Do 4pσ and 4dσ cross in ArH¹⁸⁺?

An electron in ℝ³ has H = −½Δ − 18/r_A − 1/r_B in atomic units, with A and B fixed R apart. In ξ = (r_A+r_B)/R and η = (r_B−r_A)/R, the level 4pσ has axial angular momentum m = 0, 2 nodes in ξ and one node in η, and 4dσ has m = 0, one node in ξ and 2 nodes in η (the names are those of the united atom). Are their energies E(R) ever equal?

Bounds are rounded outwards (lower ones down, upper ones up). The column "apart by at least" and the percentage come from the printed bounds.

4pσ starts from charge 19's 4p as −361/32 − (1083/80)R². 3sσ and 4pσ never cross, so at large R they end at −18 (n = 3 on A) and −81/8 (n = 4 on A), 4pσ with parabolic numbers n₁ = 2, n₂ = 1. There it is about −81/8 − 1/R + 1/(3R²).
4dσ starts from charge 19's 4d as −361/32 − 1.934R². 2sσ, 3pσ and 4dσ never cross, so at large R they end at −81/2 (n = 2 on A), −18 (n = 3 on A) and −81/8 (n = 4 on A), 4dσ with parabolic numbers n₁ = 1, n₂ = 2. There it is about −81/8 − 1/R − 1/(3R²).
These series put 4pσ lower at small R and 4dσ lower at large R.

With E = −2p²/R², 2r_Ar_B(H−E) is the sum of X = −∂(ξ²−1)∂ + p²(ξ²−1) − 19Rξ on ξ > 1 and Y = −∂(1−η²)∂ + p²(1−η²) − 17Rη on |η| < 1. 4pσ pairs X's third eigenvalue α with Y's second β, and 4dσ the second with the third. As α + β grows with p and vanishes at the level, a level is above a trial energy exactly when its α + β > 0 there. On Laguerre and Legendre series, X and Y are diagonal plus a sum of squares. Dropping the squares beyond a cut gives exact floors under α and β, and zeroing the coefficients beyond it gives ceilings.
At R = 0.15 and p = 0.3575, 4pσ has α ≤ −2.48 and β ≤ 2.47, so α + β ≤ −0.01; 4dσ has α ≥ −6.20 and β ≥ 6.22, so α + β ≥ 0.02. So 4pσ < −2(0.3575/0.15)² < 4dσ.
At R = 0.25 and p = 0.596, 4pσ has α ≥ −2.82 and β ≥ 2.84, so α + β ≥ 0.02; 4dσ has α ≤ −6.67 and β ≤ 6.63, so α + β ≤ −0.04. So 4dσ < −2(0.596/0.25)² < 4pσ.
Hence they cross between 0.15 and 0.25. At 0.25, cuts at N Laguerre and L Legendre terms give:
N | L | 4dσ | 4pσ | apart by at least | time
4 | 4 | [−12.0, −11.3] | [−13.5, −11.3] | overlap | 20 ms
5 | 4 | [−11.96, −11.37] | [−11.80, −11.30] | overlap | 20 ms
6 | 6 | [−11.432, −11.430] | [−11.317, −11.316] | 0.113 | 20 ms

Bisecting [0.15, 0.25], with cuts that enclose each level to 1/30 of their difference before rounding:
R | 4pσ | 4dσ | lower | N, L (each the larger of the two levels')
0.2 | [−11.3666, −11.3664] | [−11.3743, −11.3740] | 4dσ | 7, 6
0.18 | [−11.381, −11.380] | [−11.355, −11.354] | 4pσ | 7, 6
0.19 | [−11.3740, −11.3738] | [−11.3643, −11.3641] | 4pσ | 7, 6
0.195 | [−11.3704, −11.3703] | [−11.3691, −11.3690] | 4pσ | 7, 7
0.198 | [−11.3681, −11.3680] | [−11.3721, −11.3720] | 4dσ | 7, 7
0.196 | [−11.36961, −11.36959] | [−11.37005, −11.37004] | 4dσ | 7, 7
0.1955 | [−11.36998, −11.36996] | [−11.36956, −11.36954] | 4pσ | 7, 7
A crossing lies in [0.1955, 0.196], a range of 0.26%. The product RE falls as R grows, by the virial theorem, so the energy there is between 0.196×(−11.37)/0.1955 ≥ −11.400 and 0.1955×(−11.369)/0.196 ≤ −11.339, using long cuts for 4pσ's floor at 0.196 and its ceiling at 0.1955.

There, uncertified, 4pσ has kinetic energy 11.22, ⟨ξ⟩ = 3.75 and ⟨η⟩ = −0.15 in its eigenfunctions of X and Y, and 4dσ has 11.56, 5.15 and −0.17, so the slopes differ by 0.34/0.196 ≈ 1.7. Both have m = 0, yet the non-crossing rule fails, because α is a further conserved quantity: about −2.66 for 4pσ and −6.38 for 4dσ.

Since RE falls, on a stretch [x, y] the difference 4pσ − 4dσ is at least (y × 4pσ's floor at y − x × 4dσ's ceiling at x)/y:
on [0.481, 0.5], (0.481×11.61 − 0.5×11.06)/0.5 ≥ 0.108;
on [0.464, 0.481], (0.464×11.61 − 0.481×11.08)/0.481 ≥ 0.119;
on [0.448, 0.464], (0.448×11.61 − 0.464×11.09)/0.464 ≥ 0.119;
on [0.433, 0.448], (0.433×11.6 − 0.448×11.11)/0.448 ≥ 0.101;
on [0.419, 0.433], (0.419×11.6 − 0.433×11.12)/0.433 ≥ 0.104;
on [0.406, 0.419], (0.406×11.59 − 0.419×11.13)/0.419 ≥ 0.100;
on [0.394, 0.406], (0.394×11.58 − 0.406×11.15)/0.406 ≥ 0.0877;
on [0.25, 0.2505], (0.25×11.43 − 0.2505×11.32)/0.2505 ≥ 0.0871.
With 28 more such stretches, not shown, that excludes a crossing from 0.25 to 0.5.